The magnetization curve of the spin-½ Heisenberg triangular tube

Each cell n ∈ ℤ has spins aₙ, bₙ and cₙ of length ½ (ħ = 1), and

H = H₀ − h Sᶻ_total, with H₀ = Σₙ [−aₙ·aₙ₊₁ − bₙ·bₙ₊₁ − cₙ·cₙ₊₁ + aₙ·bₙ + bₙ·cₙ + aₙ·cₙ].

Bound M, the ground state's Sᶻ per cell, for h ≥ 0.

Bounds on energies, M and h are rounded outwards (lower ones down, upper ones up). Widths come from the printed bounds.

Let e(h) be the ground-state energy per cell. At h = 1, the translates of

K = −a₂·a₃ − b₁·b₂ − c₁·c₂ + a₂·b₂ + 0.1 b₁·c₁ + 0.9 b₂·c₂ + a₂·c₂ − 0.9 aᶻ₂ − 0.1 aᶻ₃ − 0.1 bᶻ₁ − 0.9 bᶻ₂ − 0.1 cᶻ₁ − 0.9 cᶻ₂

add up to H. The lowest sectors of K begin at −1.669 for total Sᶻ = 0 (20 states), −1.8615 for 1 (15), −1.860 for 2 (6) and −1.5 for 3 (1). The lowest is a root of 200λ⁴ + 100λ³ − 678λ² − 217λ + 189. So e(1) ≥ −1.862.

Below, L ≤ e comes in the same way from clusters of up to ten spins, with the best added operator that cancels between translates. These are separate certificates, which are not printed, and L(1) = −1.781 improves on the bound from K. A matrix-product state with ⟨H₀⟩ ≤ ε and magnetization m (both rounded safely) gives e ≤ U = ε − hm, rounded up. Reversing all spins shows that M ≥ 0 for h > 0. A ground state at h is a trial state at h′, so (h′ − h)M ≤ U(h) − L(h′), and the best h′ on each side gives the last column. A cluster certificate proves M = 1.5 for h > 1.501.

h | ε | m | U | L | proved M
0 | −1.3436 | 0 | −1.3436 | −1.394 | within ±0.34
0.2 | −1.3133 | 0.2793 | −1.3691 | −1.411 | 0 to 0.52
0.4 | −1.2583 | 0.5 | −1.4583 | −1.48 | 0.23 to 0.54
0.6 | −1.2583 | 0.5 | −1.5583 | −1.58 | 0.39 to 0.56
0.8 | −1.2583 | 0.5 | −1.6583 | −1.68 | 0.44 to 0.62
1 | −1.1837 | 0.5758 | −1.7595 | −1.781 | 0.46 to 0.88
1.2 | −0.8439 | 0.8852 | −1.9061 | −1.935 | 0.62 to 1.14
1.4 | −0.3989 | 1.2264 | −2.1158 | −2.134 | 0.90 to 1.43
1.6 | 0 | 1.5 | −2.4 | −2.4 | 1.5

The trial states stay at m ≈ 1/2 (1/3 of saturation) from h = 0.4 to 0.8, but with U − L up to 0.0217 there, M is held only loosely. The trial state at h = 0.4 has, averaged over n, ⟨aᶻₙ⟩ = −0.316, ⟨bᶻₙ⟩ = 0.408, ⟨cᶻₙ⟩ = 0.408, ⟨aₙ·aₙ₊₁⟩ = 0.193, ⟨bₙ·bₙ₊₁⟩ = 0.221, ⟨cₙ·cₙ₊₁⟩ = 0.221, ⟨aₙ·bₙ⟩ = −0.433, ⟨bₙ·cₙ⟩ = 0.242 and ⟨aₙ·cₙ⟩ = −0.433.

At h = 0.6, the rows 0.4 and 1 give (−1.48 + 1.5583)/0.2 ≤ M ≤ (−1.5583 + 1.781)/0.4. That interval depends on the cluster (a run of sites in the order a₁, b₁, c₁, a₂, …) as follows.

best of up to three clusters of each length, by the sum of both L | L(0.4) | L(1) | M(0.6) | width, as a part of saturation | time
a₁…c₂ | −1.551 | −1.851 | 0.03 to 0.74 | 47% | 0.1 s
a₁…a₃ | −1.529 | −1.83 | 0.14 to 0.68 | 36% | 0.3 s
a₁…b₃ | −1.495 | −1.796 | 0.31 to 0.60 | 19% | 0.5 s
b₁…a₄ | −1.49 | −1.79 | 0.34 to 0.58 | 16% | 2 s
first table (up to 10 spins) | −1.48 | −1.781 | 0.39 to 0.56 | 11% | 15 s

The rounded table can't prove an exactly flat plateau, but it limits how wide one can be. A state of magnetization M has ⟨H₀⟩ ≥ L + hM for every row of the first table. To be a ground state it must lie at or below every trial energy, which is possible only between the fields listed here for chosen values of M.

M | ⟨H₀⟩ ≥ | lowest h | highest h
0 | −1.394 | 0 | (−1.2583 + 1.394)/0.5 ≤ 0.28
1/2 | −1.28 | (−1.28 + 1.3133)/(0.5 − 0.2793) ≥ 0.15 | (−0.8439 + 1.28)/(0.8852 − 0.5) ≤ 1.14
1 | −0.734 | (−0.734 + 1.1837)/(1 − 0.5758) ≥ 1.06 | (0 + 0.734)/(1.5 − 1) ≤ 1.47